Two-sided bounds on the ionization energies of phosphine oxide

Phosphine oxide, H₃PO, has P–O in that order along the threefold axis z, and one H in the yz plane. It has P–H = 1.43 Å, P–O = 1.49 Å and ∠HPO = 118°. Ĥ is the Coulomb Hamiltonian of 12 electrons (14 more are frozen) in 9 orbitals: 6a₁² 2e⁴ 7a₁² 3e⁴ of Hartree–Fock (RHF) in cc-pVDZ, and the lowest 3 of the 4 virtual combinations closest to the STO-3G space. Its rounded integrals define a finite-basis problem, not the continuum one. Energies are in eV, with totals counted from E(RHF) = −417.321 Eh. The Fock levels are 6a₁ −23.43 (52% on P), 2e −16.33 (44% on P), 7a₁ −15.06 (74% on O), 3e −11.82 (76% on O), 8a₁ 10.37 (48% on H) and 4e 11.39 (56% on P). Percentages are uncertified weights of orbitals on sets of like atoms and, below, of vectors in excitations i → a of the RHF determinant (only the largest are listed).

ψ is the lowest of 1292 ¹A′ states (in Cs). Bound the vertical ionization energies I₁ ≤ I₂ ≤ …, counted within each symmetry, to ²A″ and ²A′ states of H₃PO⁺ in the same orbitals, with trial spaces of up to n + 1 holes and n particles (1h, 2h1p, …) and sharp floors under higher levels. Bounds are rounded outwards. Widths are taken from the printed bounds; other table entries, intermediate steps and diagnostics use unrounded values.

As exceptions, the intervals for I + ε and comparisons between bounds come from the printed numbers. In the tables, the Ritz value θ₁ is an upper bound, and so is rounded up.

A converged Temple bound fixes ψ's energy at −1.3449. Counted from there, Ritz values θ_j are upper bounds on I_j. Let W be the Gram matrix of their residuals, with W₁₁ = σ₁². Let β_m be level m + 1, rounded down after an untimed diagonalization and proved by a Cholesky factorization, so that I_(m+1) ≥ β_m. If θ_m < β_m, the eigenvalues of the m×m matrix θ_j δ_jk − W_jk/√((β_m − θ_j)(β_m − θ_k)) are lower bounds on I₁ to I_m (Lehmann; Temple for m = 1).

²A″ has 3000 states, beginning with 91% 3e hole, 88% 2e hole, 28% 2e 3e → 4e and 33% 2e 3e → 8a₁, and β₁ = 15.35, β₂ = 22.83 and β₃ = 23.03. The bare 3e hole has θ = 11.823 + 1.345, and 46% of its variance is from 2h1p terms; its largest part is 19% 3e² → 4e. At 2h1p, θ₁ = 11.702, θ₂ = 16.560, W₁₁ = 38.98, W₂₂ = 45.49 and |W₁₂| = 3.519. Temple gives I₁ ≥ 11.702 − 38.98/(15.35 − 11.702) ≈ 1.01. For m = 2 the diagonal is 11.702 − 38.98/11.128 = 8.20 and 16.560 − 45.49/6.270 = 9.30, and the coupling 3.519/√(11.128×6.270) = 0.421, so I₁ ≥ 8.05 and I₂ ≥ 9.44.
space | size | ms | θ₁ | σ₁ | I₁ ≥ (m = 1) | I₁ ≥ (m = 2) | I₁ ≥ (m = 3) | I₂ without β₁
1h | 2 | 16 | 13.17 | 9.10 | −24.74 | 3.16 | – | [6.97, 17.68]
2h1p | 54 | 22 | 11.71 | 6.24 | 1.01 | 8.05 | – | [9.44, 16.56]
3h2p | 396 | 33 | 10.76 | 2.34 | 9.56 | 10.30 | – | [14.64, 15.47]
4h3p | 1292 | 280 | 10.70 | 1.12 | 10.42 | 10.58 | 10.05 | [15.19, 15.38]
5h4p | 2358 | 2100 | 10.6746 | 0.245 | 10.6616 | 10.6695 | 10.6696 | [15.344, 15.356]
6h5p | 2898 | 4400 | 10.6740 | 0.0827 | 10.6725 | 10.6734 | 10.6734 | [15.3538, 15.3545]
At 1h, m = 2 is 3.8 times as tight as Temple. At 4h3p, m = 3 is 2.3 times looser than Temple.

²A′ has 3048 states, beginning with 91% 3e hole, 91% 7a₁ hole, 88% 2e hole and 57% 6a₁ hole, and β₁ = 13.70, β₂ = 15.35 and β₃ = 21.40. The bare 3e hole has θ = 11.823 + 1.345, and 46% of its variance is from 2h1p terms; its largest part is 19% 3e² → 4e. At 3h2p, Temple gives I₁ ≥ 10.759 − 2.339²/(13.70 − 10.759) ≈ 8.89.
space | size | ms | θ₁ | σ₁ | I₁ ≥ (m = 1) | I₁ ≥ (m = 2) | I₁ ≥ (m = 3) | I₂ without β₁ | I₃ without β₂
1h | 4 | 39 | 13.17 | 9.10 | −143 | – | −1.74 | [−0.61, 16.41] | [4.60, 17.68]
2h1p | 60 | 40 | 11.71 | 6.24 | −7.81 | −48.25 | 6.84 | [7.99, 14.74] | [8.96, 16.56]
3h2p | 408 | 55 | 10.76 | 2.34 | 8.89 | 9.56 | 10.24 | [13.00, 13.80] | [14.44, 15.47]
4h3p | 1312 | 390 | 10.70 | 1.12 | 10.27 | 10.42 | 10.57 | [13.54, 13.73] | [15.15, 15.38]
5h4p | 2388 | 4000 | 10.6746 | 0.245 | 10.6546 | 10.6616 | 10.6688 | [13.6937, 13.7030] | [15.341, 15.356]
6h5p | 2940 | 6900 | 10.6740 | 0.0827 | 10.6717 | 10.6725 | 10.6733 | [13.7013, 13.7024] | [15.3536, 15.3545]
At 2h1p, m = 3 is 4.0 times as tight as Temple.

The best bounds, including those from β, compare with Koopmans' theorem (ε is the Fock level, as rounded) as follows, for the distinct tabulated levels enclosed to within 2 eV:
state | largest part | I | width/I | Koopmans' −ε | I + ε
1 ²A″ | 91% 3e hole | [10.6734, 10.6740] | 0.0056% | 11.82 | [−1.1466, −1.1460]
2 ²A′ | 91% 7a₁ hole | [13.7013, 13.7024] | 0.0080% | 15.06 | [−1.3587, −1.3576]
2 ²A″ | 88% 2e hole | [15.3538, 15.3545] | 0.0046% | 16.33 | [−0.9762, −0.9755]